Dicke model of 5 + 10 qubits

Qubits with Pauli matrices X, Y, Z form groups of N = 5 and 10, and Σₛ sums over group s. They couple to an untruncated mode through q = a + a† and yₛ = ΣₛXᵢ/√Nₛ. In units of a's quantum,
H = a†a + 0.75Σ₁Zᵢ + Σ₂Zᵢ + 0.6qy₁ + 0.4qy₂.
Enclose the ground energy E over all spin sectors, and ⟨q²⟩.

Bounds are rounded outwards (lower ones down, upper ones up), and product states' energies are rounded up. Gaps come from the printed numbers.

With |A|² = A†A, a†a = |a − a†|²/4 + q²/4 − 1/2, so the commuting coordinates x = (q, y₁, y₂) have the potential xᵀKx/4, with K = [1, 1.2, 0.8; 1.2, 0, 0; 0.8, 0, 0]. The qubits' splittings are Δ = 1.5, 2. If each group were an oscillator (Holstein–Primakoff), the squared frequencies would be the eigenvalues of diag(1, 1.5, 2)(K + diag(0, 1.5, 2)), so z³ − 7.25z² + 11.81z + 2.52 = 0 and z ≈ −0.191, 2.94, 4.50. A negative root means that ⟨X⟩ = 0 is unstable at large N, so there is no estimate. A product state with ⟨X⟩ = 0.688, 0.318, and each mode in its best Gaussian state, gives E ≤ −13.958. Ritz's method on 2046 permutation-symmetric states about ⟨X⟩ = 0 gives E ≤ −14.174, a gain of C ≈ 0.216.

From below, subtract |A|²/4 for one operator A on each mode and each qubit, as if the ground state were a Gaussian in x.
For a: A = (a − a†) + 0.65q + 0.76y₁ + 0.33y₂. Its commutator leaves (0.65 − 1)/2 = −0.175.
For a qubit of group 1: A = −icY + 1.45(X − y₁/√5) + (0.61q + 1.22y₁ − 0.07y₂)/√5. Its own X has the weight 1.45 + (1.22 − 1.45)/5 = 1.404, so c = 1.5/1.404 ≈ 1.0684 makes the commutator supply 0.75Z. In the sum over the group, Σ(X − y/√N)² = N − y² and its cross terms cancel, so the group costs 5(c² + 1.45²)/4 ≤ 4.055.
For a qubit of group 2: A = −icY + 1.46(X − y₂/√10) + (0.44q − 0.11y₁ + 1.41y₂)/√10. Its own X has the weight 1.46 + (1.41 − 1.46)/10 = 1.455, so c = 2/1.455 ≈ 1.3746, and the cost is 10(c² + 1.46²)/4 ≤ 10.053.
Let W's rows be the linear forms in x that end each A. What is left of K is
K + diag(0, 1.45², 1.46²) − WᵀW = [0.0118, 0.0102, 0.0078; 0.0102, 0.0244, −0.0103; 0.0078, −0.0103, 0.0297].
That is positive semidefinite, with the nonzero pivots 0.012, 0.016, 0.0059, so E ≥ −0.175 − 4.055 − 10.053 = −14.283.

With more digits, and with parts of W left out:
restriction | lower bound | gap/C | time
no x in the mode's A (adiabatic) | −14.459 | 1.3 | 10 ms
W diagonal | −15.686 | 7.0 | 10 ms
no q in the qubits' A | −14.613 | 2.0 | 10 ms
no y in the mode's A | −14.425 | 1.2 | 10 ms
no restriction | −14.268 | 0.44 | 10 ms

Re-optimized squares give H + 0.05q² ≥ −14.019 and H − 0.05q² ≥ −14.896. Subtracting E ≤ −14.174 and dividing shows 3.1 ≤ ⟨q²⟩ ≤ 14.44 in the ground state, where a's vacuum has 1.

With one thing changed, and C taken afresh in each row:
change | product state's ⟨X⟩ | its energy | oscillator estimate | E | gap/C
mode–qubit couplings × 0.25 | 0, 0 | −13.7500000 | −13.7626511 | [−13.7626332, −13.7626232] | 7.9e-4
× 0.5 | 0, 0 | −13.75000 | −13.80523 | [−13.80482, −13.80458] | 0.0044
× 0.75 | 0, 0 | −13.7500 | −13.9042 | [−13.8990, −13.8959] | 0.021
× 1.5 | 0.965, 0.795 | −18.955 | unstable | [−19.181, −18.997] | 4.4
× 2 | 0.99, 0.93 | −29.296 | unstable | [−29.455, −29.312] | 8.9
each N × 4 | 0.688, 0.318 | −55.834 | unstable | [−56.157, −55.983] | 1.2
each N × 20 | 0.688, 0.318 | −279.174 | unstable | [−279.499, −279.317] | 1.3